A donor at the centre of a square quantum well

An electron between hard walls at z = 0 and 1 has H = ½p² − 1/r, with r measured from z = 0.5 on the axis, in effective atomic units. In the continuum, enclose E, the second level with L_z = 0 that is even about the midplane, measured from ½π².

Bounds are rounded outwards (lower ones down, upper ones up), with the costs Δ rounded down, and θ and the lowest K up. Percentages come from the printed bounds, and the one after “at most” is rounded up.

With ρ the distance in the plane, 1/r ≤ 1/ρ gives the two-dimensional level n = 3/2, E ≥ −2/9.

Subband n is sin(nπz). The next six subbands of even parity, 3, 5, 7, 9, 11 and 13, cost 8, 24, 48, 80, 120 and 168 times ½π² more than the lowest, or at least Δ = 39.4, 118, 236, 394, 592 and 829. Hydrogen's ground state gives ⟨1/r⟩ ≤ √(2⟨K⟩) for the whole kinetic energy K. The ratio of that bound to K's excess over the threshold falls as K grows. So in the higher subbands it is greatest at their lowest K, about 44.5, where it's √89/39.4 ≤ θ = 0.24. So 0.76Δ is left after the attraction. Let V(ρ) be the elements of 1/r from the lowest subband, with V₁ the diagonal one. Keeping that subband alone, the planar well of depth V₁ bounds E from above. Completing a square with each higher subband's remaining cost gives the deeper well W = V₁ + ΣV²/(0.76Δ), which bounds it from below. The table shows three of the V. Its W sums five, unrounded, and charges the rest of the variance to the sixth Δ.
ρ | 1/ρ | V₁ | V to 3 | V to 5 | V to 7 | variance of 1/r | W | 0.99/ρ + 0.004
0.04 | 25.0 | 9.66 | −5.0 | 3.0 | −2.1 | 43 | 10.6 | 24.8
0.07 | 14.3 | 7.54 | −3.2 | 1.5 | −0.86 | 13 | 7.90 | 14.1
0.1 | 10.0 | 6.25 | −2.2 | 0.83 | −0.39 | 5.6 | 6.42 | 9.90
0.3 | 3.33 | 2.94 | −0.37 | 0.016 | −0.010 | 0.14 | 2.94 | 3.30
0.5 | 2.00 | 1.89 | −0.11 | −0.0082 | −0.0036 | 0.013 | 1.89 | 1.98
0.9 | 1.11 | 1.09 | −0.024 | −0.0034 | −0.0012 | 5.7e-4 | 1.09 | 1.10
2 | 0.500 | 0.498 | −0.0023 | −4.1e-4 | −1.4e-4 | 5.6e-6 | 0.498 | 0.499
3 | 0.333 | 0.333 | −7.0e-4 | −1.3e-4 | −4.4e-5 | 5.0e-7 | 0.333 | 0.334
6 | 0.167 | 0.167 | −8.8e-5 | −1.6e-5 | −5.6e-6 | 8.0e-9 | 0.167 | 0.169
10 | 0.100 | 0.100 | −1.9e-5 | −3.5e-6 | −1.2e-6 | 3.7e-10 | 0.100 | 0.103
The last column is proved to exceed W, so E ≥ −0.004 − 0.99²/(2·1.5²) ≥ −0.222. The mean squared separation along z is 1·(1/12 − 0.5/π²) ≈ 0.03267, so far out V₁ ≈ 1/ρ − 0.0163/ρ³.

Fine staircases put V₁'s level between −0.18481 and −0.18436, so E ≤ −0.18436. All the V² add up to the variance of 1/r in the lowest subband, so W's sum can stop after a few terms, with the remainder charged to the next Δ:
terms | next Δ | lower | gap/binding | seconds
0 | 39.4 | −0.18709 | 1.5% | 0.7
1 | 118 | −0.18634 | 1.1% | 0.7
2 | 236 | −0.18622 | 1.0% | 0.7
3 | 394 | −0.18618 | 0.99% | 0.7
5 | 829 | −0.18616 | 0.98% | 0.7
So one subband misses at most 0.98% of the binding energy, which is taken at the upper bound. The staircases' own error is 25% of the last gap.

The one-subband state has ⟨ρ⟩ ≈ 4.18 and ⟨V₁⟩ ≈ 0.347, and ⟨V²⟩/Δ is 0.034/39.4 ≈ 8.6e-4 for 3, 0.010/118 ≈ 8.5e-5 for 5, 0.0052/236 ≈ 2.2e-5 for 7, 0.0031/394 ≈ 7.9e-6 for 9 and 0.0021/592 ≈ 3.5e-6 for 11 (uncertified).

Scaling the whole geometry, with each E measured from its own subband:
width | θ | lower | upper | gap/binding
0.3 | 0.072 | −0.205476 | −0.205125 | 0.17%
0.6 | 0.15 | −0.195414 | −0.194583 | 0.43%
0.8 | 0.2 | −0.19036 | −0.18908 | 0.68%
1 | 0.24 | −0.18616 | −0.18436 | 0.98%
1.2 | 0.29 | −0.18267 | −0.18020 | 1.4%